Bottom of the lowest band, from local energies, in a face-centred cubic lattice with space group Fd3̄

A particle in the infinite continuum has H = −∇² + V, where

V = 8 C₁ + C₂
C₁ = sin(x + y) sin z + cos(x − y) cos z
C₂ = cos(5x + 3y + z) + cos(5x + 3y − z) − cos(5x − 3y + z) + cos(5x − 3y − z) + cyclic

Lengths are in units of a/2π and energies of (2πħ/a)²/2m, for a cube of side a. Reciprocal vectors G = (h, j, l) have integer entries that are all even or all odd, and |G|² = h² + j² + l². Bound the least energy E₀, which is measured from V's mean. “+ cyclic” adds the two images, under x → y → z → x, of all the terms before it in its sum.

Bounds and percentage ranges are rounded outwards (lower limits down, upper ones up). Percentages come from the printed numbers.

Term by term V ≥ −(8×2 + 1×12) = −28, and subdividing the cell proves V ≥ v = −19.8. To improve on E₀ ≥ −19.8, write H = (∇ + ∇S)†·(∇ + ∇S) + ε, with S real and periodic. Here ε = V + ∇²S − |∇S|² is the local energy of exp(−S). The first term is nonnegative and annihilates exp(−S), so min ε ≤ E₀ ≤ max ε (Barta).

Build S from C₁ and C₂. Each symmetrized wave C below has −∇²C = tC, so its coefficient in ∇Cᵢ·∇Cⱼ is that in CᵢCⱼ times (tᵢ + tⱼ − t)/2.

wave | t | size at most
C₁ | 3 | 2
C₂ | 35 | 12
C₃ = cos(2x + 2y) − cos(2x − 2y) + cyclic | 8 | 6
C₄ = cos 2x cos 2y cos 2z | 12 | 1
C₅ = cos 4x sin 2y sin 2z + cyclic | 24 | 3
C₆ = cos(4x + 4y) + cos(4x − 4y) + cyclic | 32 | 6
C₇ = sin 4x sin 4y cos 2z + cyclic | 36 | 3
C₈ = cos(6x + 2y) − cos(6x − 2y) + cyclic | 40 | 6
C₉ = cos 6x cos 2y cos 2z + cyclic | 44 | 3
C₁₀ = sin 6x cos 4y sin 2z + cyclic | 56 | 3
C₁₁ = sin 6x sin 2y cos 4z + cyclic | 56 | 3
C₁₂ = sin 8x cos 2y sin 4z + cyclic | 84 | 3
C₁₃ = cos 8x cos 4y cos 4z + cyclic | 96 | 3
C₁₄ = cos(10x + 2z) − cos(10x − 2z) + cyclic | 104 | 6
C₁₅ = cos 8x sin 2y sin 6z + cyclic | 104 | 3
C₁₆ = sin 8x sin 4y cos 6z + cyclic | 116 | 3
C₁₇ = cos(10x + 6y) − cos(10x − 6y) + cyclic | 136 | 6
C₁₈ = cos 10x cos 6y cos 2z + cyclic | 140 | 3

C₁² = 1/2 − (1/4) C₃ + (1/2) C₄, so |∇C₁|² = 3/2 + (1/4) C₃ − (3/2) C₄
C₁C₂ = −C₅ + (1/2) C₆ − C₇ + (1/2) C₈ + C₉ + C₁₀, so ∇C₁·∇C₂ = −7 C₅ + (3/2) C₆ − C₇ − (1/2) C₈ − 3 C₉ − 9 C₁₀
C₂² = 6 − 4 C₅ + 4 C₇ + C₈ + 4 C₉ + 4 C₁₁ − 4 C₁₂ + 4 C₁₃ − C₁₄ − 4 C₁₅ − 4 C₁₆ + C₁₇ + 2 C₁₈, so |∇C₂|² = 210 − 92 C₅ + 68 C₇ + 15 C₈ + 52 C₉ + 28 C₁₁ + 28 C₁₂ − 52 C₁₃ + 17 C₁₄ + 68 C₁₅ + 92 C₁₆ − 33 C₁₇ − 70 C₁₈

For S = s₁C₁ + s₂C₂, ε has mean −1.5 s₁² − 210 s₂², and its terms include C₁ times 8 − 3 s₁ and C₂ times 1 − 35 s₂.

The coefficients 8/3 and 1/35 would make ∇²S cancel V. Tuned for a term-by-term estimate, S = 0.29 C₁ + 0.028 C₂ gives
ε = −0.29079 + 7.13 C₁ + 0.02 C₂ − 0.021025 C₃ + 0.12615 C₄ + 0.185808 C₅ − 0.02436 C₆ − 0.037072 C₇ − 0.00364 C₈ + 0.007952 C₉ + 0.14616 C₁₀ − 0.021952 C₁₁ − 0.021952 C₁₂ + 0.040768 C₁₃ − 0.013328 C₁₄ − 0.053312 C₁₅ − 0.072128 C₁₆ + 0.025872 C₁₇ + 0.05488 C₁₈.
The waves add up to at most 17.082 in size, so E₀ ≥ −17.38.

Tuned for the true minimum, S = 1.3 C₁ + 0.03 C₂ gives
ε = −2.724 + 4.1 C₁ − 0.05 C₂ − 0.4225 C₃ + 2.535 C₄ + 0.6288 C₅ − 0.117 C₆ + 0.0168 C₇ + 0.0255 C₈ + 0.1872 C₉ + 0.702 C₁₀ − 0.0252 C₁₁ − 0.0252 C₁₂ + 0.0468 C₁₃ − 0.0153 C₁₄ − 0.0612 C₁₅ − 0.0828 C₁₆ + 0.0297 C₁₇ + 0.063 C₁₈.
Subdivision proves −7.21 ≤ ε ≤ 5.4 everywhere.

Since min ε is concave in S, it can be maximized numerically, and then proved by subdivision. The listed waves join S in order of their terms' sizes in the last ε above. The shortfall is measured from the upper end of −5.660 ≤ E₀ ≤ −5.659, which Ritz's method and a Schur complement give in 445 fully symmetric functions (the ground state is positive, so it has that symmetry).

waves in S | rounded coefficients of C₁, C₂ | E₀ ≥ | relative shortfall | time
C₁ and C₂ | 1.3, 0.03 | −7.14 | 26% | 2.2 s
+ C₃, C₄ | 1.4, 0.02 | −6.45 | 14% | 0.6 s
+ C₅, C₆, C₁₀ | 1.5, 0.02 | −6.05 | 6.9% | 0.9 s
+ C₉, C₁₅, C₁₆, C₁₇, C₁₈ | 1.5, 0.03 | −5.92 | 4.6% | 1.4 s
+ C₇, C₈, C₁₁, C₁₂, C₁₃, C₁₄ | 1.5, 0.03 | −5.85 | 3.4% | 1.7 s

The dual of the first row minimizes the energy over densities subject only to the uncertainty relation ⟨−∇²⟩ ≥ (9/4) ⟨C₁⟩²/⟨3/2 + (1/4) C₃ − (3/2) C₄⟩ and those for other mixtures of C₁ and C₂. These means are uncertified:

mean of | relaxed density | ground state
C₁ | −1.0 | −1.0
C₂ | −1.6 | −0.6
−∇² | 2.9 | 2.7

Second-order perturbation theory gives −8²×(1/2)/3 − 1²×6/35 ≈ −10.838, which is provably too low, by 91% to 92% of |E₀|.